Three proposed lower bounds for 9 electrons (5 up, 4 down) in a 2D trap

In the 2D continuum and in oscillator units, 9 electrons (5 up, 4 down) have H = Σ (pᵢ² + rᵢ²)/2 + Σ 3/(4rᵢⱼ), with 36 pairs. E is the lowest energy.
Test these claims.
(a) Use 1/r ≥ 3/(2·2.5) − r²/(2·2.5³). An antisymmetric state of 9 fermions needs 17 quanta, so E ≥ 1 + 25·√(1 − 6.75/2.5³) + 40.5/2.5.
(b) Use 1/r ≥ 3/(2·2.5) − r²/(2·2.5³). Each electron's 8 partners reduce its spring constant by 6/2.5³, and the terms rᵢ·rⱼ average to zero, so E ≥ 19·√(1 − 6/2.5³) + 40.5/2.5.
(c) The ground state without repulsion, at 19, has a mean rᵢⱼ² of 9/2. By Jensen's inequality E ≥ 19 + 27/√(9/2).

Final and intermediate bounds are rounded outwards (lower ones down, upper ones up) unless marked otherwise, with their coefficients rounded in the safe direction. The gap comes from the printed bounds.

1. A determinant. Fill the unit oscillator's orbitals, labelled by right and left circular quanta: (0,0) (1,0) (0,1) (2,0) (0,2) for spin up; (0,0) (1,0) (0,1) (2,0) for spin down. The pair distribution follows from the form factors ⟨a|e^(ik·r)|b⟩, quoted without e^(−x/2), where x = k²/2. Each mode contributes the Laguerre polynomial Lₙ(y) on the diagonal, and the squared modulus (m!/n!)y^(n−m)[Lₘ^(n−m)(y)]² between m < n quanta, with y = x/2. The squared form factors between different orbitals are x/2 for (0,0)(1,0), (0,0)(0,1); x²/8 for (0,0)(2,0), (0,0)(0,2); x²/4 for (1,0)(0,1); x − x²/2 + x³/16 for (1,0)(2,0), (0,1)(0,2); x³/16 for (1,0)(0,2), (0,1)(2,0); x⁴/64 for (2,0)(0,2).
The diagonal form factors sum to 9 − 5x + 3x²/8, whose square is 81 − 90x + 127x²/4 − 15x³/4 + 9x⁴/64.
Exchange removes the sum of all squared moduli, 5 + 2x² + x⁴/16 (spin up) and 4 + 3x²/2 + x⁴/64 (spin down).
Halving the rest, Σ⟨e^(ik·rᵢⱼ)⟩ = (36 − 45x + 113x²/8 − 15x³/8 + x⁴/32)e^(−x). By Fourier transformation, xʲe^(−x) adds to ⟨rˢ⟩ the Gaussian's value times (−s/2)(1 − s/2)…(j − 1 − s/2).
In Σ⟨1/rᵢⱼ⟩ the powers of x count as 1, 1/2, 3/4, 15/8, … times √(π/2), which gives (36 − 45/2 + 339/32 − 225/64 + 105/512)·√(π/2) ≤ 26.048.
No particle can lose a quantum, so the centre of mass is in its ground state, and the relative motion has the oscillator energy 10 + 8 = 18, half of it kinetic.

2. The upper bound. Stretching only the relative coordinates by t gives ⟨H⟩ ≤ 1 + 9/t² + 9t² + 19.536/t. At t = 1.24, E ≤ 36.45.

3. A bound that holds. 1/r is convex in r², so 1/r ≥ 3/(2d) − r²/(2d³) for any d > 0, which leaves a solvable oscillator. The sum of rᵢⱼ² is the particle number times the sum of squared distances from the centre of mass, so only the relative modes soften, to a frequency Ω. Here Ω² = 1 − 6.75/d³ and the constant is 40.5/d. Filling shells, the relative modes give at least 18Ω. At and near the optimized d:
d = 2.2: Ω = √(1 − 6.75/2.2³) ≥ 0.6050 and E ≥ 1 + 18·0.6050 + 40.5/2.2 ≥ 30.29
d = 2.5: Ω = √(1 − 6.75/2.5³) ≥ 0.7536 and E ≥ 1 + 18·0.7536 + 40.5/2.5 ≥ 30.76
d = 3.1: Ω = √(1 − 6.75/3.1³) ≥ 0.8794 and E ≥ 1 + 18·0.8794 + 40.5/3.1 ≥ 29.89

4. The claims.
(a) comes to about 36.04, which the bounds here don't decide. The argument fails. The spatial function is antisymmetric only within the 5 up and the 4 down, which needs ten quanta.
(b) comes to about 31.11, which the bounds here don't decide. The argument fails. Σ rᵢ·rⱼ over pairs can be as low as −Σ rᵢ²/2, which replaces 8 by 9 for the relative modes.
(c) comes to about 31.73, which the bounds here don't decide. The argument fails. Jensen's inequality needs the mean rᵢⱼ² of the interacting state, which is free to expand.

Result: 30.76 ≤ E ≤ 36.45. The gap is 32.6% of the trial energy's rise above the free level, 36.45 − 19 = 17.45.